Stretching zero-point energy of 3-fluoro-2-methylpropene

Consider the 7 bonds to hydrogen of 3-fluoro-2-methylpropene (SMILES C=C(C)CF), with the dihedral C(also bonded to H and H)–C–C–F near 0°, leaving out all other motion: 1 and 2 are C–H (1.108 Å, a = 1.97 Å⁻¹); 3 is C–H (1.093 Å, a = 1.92 Å⁻¹); 4 is C–H (1.092 Å, a = 1.9 Å⁻¹); 5 and 6 are C–H (1.105 Å, a = 1.95 Å⁻¹); 7 is C–H (1.099 Å, a = 1.93 Å⁻¹). With Δrᵢ a bond's extension and aᵢ its Morse parameter, let xᵢ = aᵢΔrᵢ ∈ ℝ, pᵢ = −i∂/∂xᵢ and yᵢ = 1 − exp(−xᵢ). Wilson's kinetic matrix and B3LYP/def2-SVP force constants, rounded and without couplings under 0.4%, give symmetric matrices g and f. In cm⁻¹, H = p·gp + y·fy, with

p·gp = 70.4(p₁² + p₂²) + 66.8p₃² + 65.5p₄² + 68.9(p₅² + p₆²) + 67.5p₇² − 3.2p₁p₂ − 4.8p₃p₄ − 3p₅p₆ − 3.3(p₅p₇ + p₆p₇),
y·fy = 32700(y₁² + y₂²) + 38200y₃² + 39600y₄² + 34100(y₅² + y₆²) + 36300y₇² + 770y₁y₂ + 530y₅y₆ + 290(y₅y₇ + y₆y₇).

Bound its lowest eigenvalue E. All claims are about this model, not about experiment.

Bounds, including any figure marked "at least", are rounded outwards (lower ones down, upper ones up); within lower bounds, ε and d·η/2 are rounded up, and the bonds' energies down. The percentages below come from the printed numbers.

Uncoupled, each bond would be a Morse oscillator with energy √(gᵢᵢfᵢᵢ) − gᵢᵢ/4, in all 2·1499.6607 + 1580.7229 + 1594.1529 + 2·1515.5796 + 1548.4524 = 10753.8088. Since |2gᵢⱼpᵢpⱼ| ≤ ε(gᵢᵢpᵢ² + gⱼⱼpⱼ²) for ε = |gᵢⱼ|/√(gᵢᵢgⱼⱼ), and likewise for f, paying for the cross terms leaves the shares (0.977, 0.977, 0.963, 0.963, 0.953, 0.953, 0.95) of the gᵢᵢ and (0.988, 0.988, 1, 1, 0.987, 0.987, 0.99) of the fᵢᵢ. So E ≥ 2·1473.49 + 1551.5 + 1564.68 + 2·1470.17 + 1502.01 = 10505.51, and with one quantum in bond 5 the next level is at least 13347.37.

Completing a square with any vector field F(x) gives p·gp ≥ div F − F·g⁻¹F. Take F = N(y − η) for a matrix N with diagonal d, so that div F = Σdᵢ(1 − yᵢ), and put η = f⁻¹d/2. What remains is a quadratic form, and

E ≥ tr N − d·η/2 whenever f − Nᵀg⁻¹N ⪰ 0.

For N = diag(1508.7, 1508.7, 1568, 1581.1, 1505.8, 1505.8, 1533.5) that matrix has the pivots 351, 2.10, 1350, 5.84, 1160, 962, 11.7, and E ≥ 10711.6 − 115.20. The choice N = √(gf) makes the matrix vanish. Its trace is half the sum of the harmonic frequencies 3017.4, 3024.5, 3050.7, 3086.7, 3147.8, 3148.7, 3267.1, which before their rounding is at least 10871.464. It has d = (1517.03, 1517.03, 1597.16, 1610.26, 1532.48, 1532.48, 1565.02) and η = (0.0229, 0.0229, 0.0209, 0.0203, 0.0222, 0.0222, 0.0214), whose unrounded values give d·η/2 ≤ 118.606.

From above, take the product of exp(−bᵢ(1 − mᵢ)xᵢ + bᵢyᵢ), with b = (21.55, 21.55, 23.91, 24.59, 22.25, 22.25, 23.19) and means ⟨y⟩ = m = (0.0229, 0.0229, 0.0209, 0.0203, 0.0222, 0.0222, 0.0214). Its energy is 5318.16 (kinetic) + 5318.12 (variances) + 118.48 (m·fm). Ritz's method multiplies it by polynomials in y. Each distance below is to the best opposite bound, 10752.873962 or 10752.873964, relative to the anharmonic correction 118.606.

method | bound | distance | time
N diagonal | ≥ 10596.40 | 132% | 30 ms
N on bonds that meet (17 entries) | ≥ 10752.858 | 0.013% | 20 ms
N full (49 entries) | ≥ 10752.858 | 0.013% | 10 ms
degree 0 (1 function) | ≤ 10754.8 | 1.6% | 40 ms
degree 2 (36 functions) | ≤ 10752.903 | 0.024% | 40 ms
degree 4 (330 functions) | ≤ 10752.874009 | 4.0×10⁻⁵% | 60 ms
degree 6 (1716 functions) | ≤ 10752.873964 | 1.7×10⁻⁶% | 100 ms

Temple's inequality, with the variance 0.002830 at degree 6 and the next level's bound 13347.37, gives E ≥ 10752.873962. That beats the full N. So 10752.873962 ≤ E ≤ 10752.873964 for 3-fluoro-2-methylpropene, and the uncoupled value is too high by at least 0.93.

Forcing some entries of N to zero, and maximizing its trace again, shows what the 5 kinds of pair with the largest |NᵢⱼNⱼᵢ| are worth; the loss is the fall in the lower bound. Couplings are relative to the geometric mean of the diagonal, and the correlation of the y's is the Ritz state's.

pairs | bonds | in g | in f | correlation | loss
(3,4) | C–H, C–H | −0.036 | 0 | −0.018 | 57
(5,7) (6,7) | C–H, C–H | −0.024 | 0.004 | −0.014 | 43
(5,6) | C–H, C–H | −0.022 | 0.008 | −0.015 | 21
(1,2) | C–H, C–H | −0.023 | 0.012 | −0.017 | 16
(1,3) (2,3) | C–H, C–H | 0 | 0 | −1×10⁻¹¹ | <0.3

For other masses, recalculate the full N, and the Ritz value at degree 6 with b and m adapted to the new g. A deuteron on bond 1 makes g₁₁ = 37.97 and 10357.743 ≤ E ≤ 10357.758. A deuteron on bond 3 makes g₃₃ = 35.99 and 10335.367 ≤ E ≤ 10335.384. A deuteron on bond 4 makes g₄₄ = 35.33 and 10332.398 ≤ E ≤ 10332.414. A deuteron on bond 5 makes g₅₅ = 37.12 and 10352.703 ≤ E ≤ 10352.720. A deuteron on bond 7 makes g₇₇ = 36.37 and 10343.969 ≤ E ≤ 10343.985. In this model deuterium therefore prefers bond 4 (C–H), by at least 2.9 cm⁻¹.

Gaps and ratios use the printed bounds unless stated. Intermediate decimals and uncertified values are each rounded from full precision. The final lower bound is from Temple's inequality.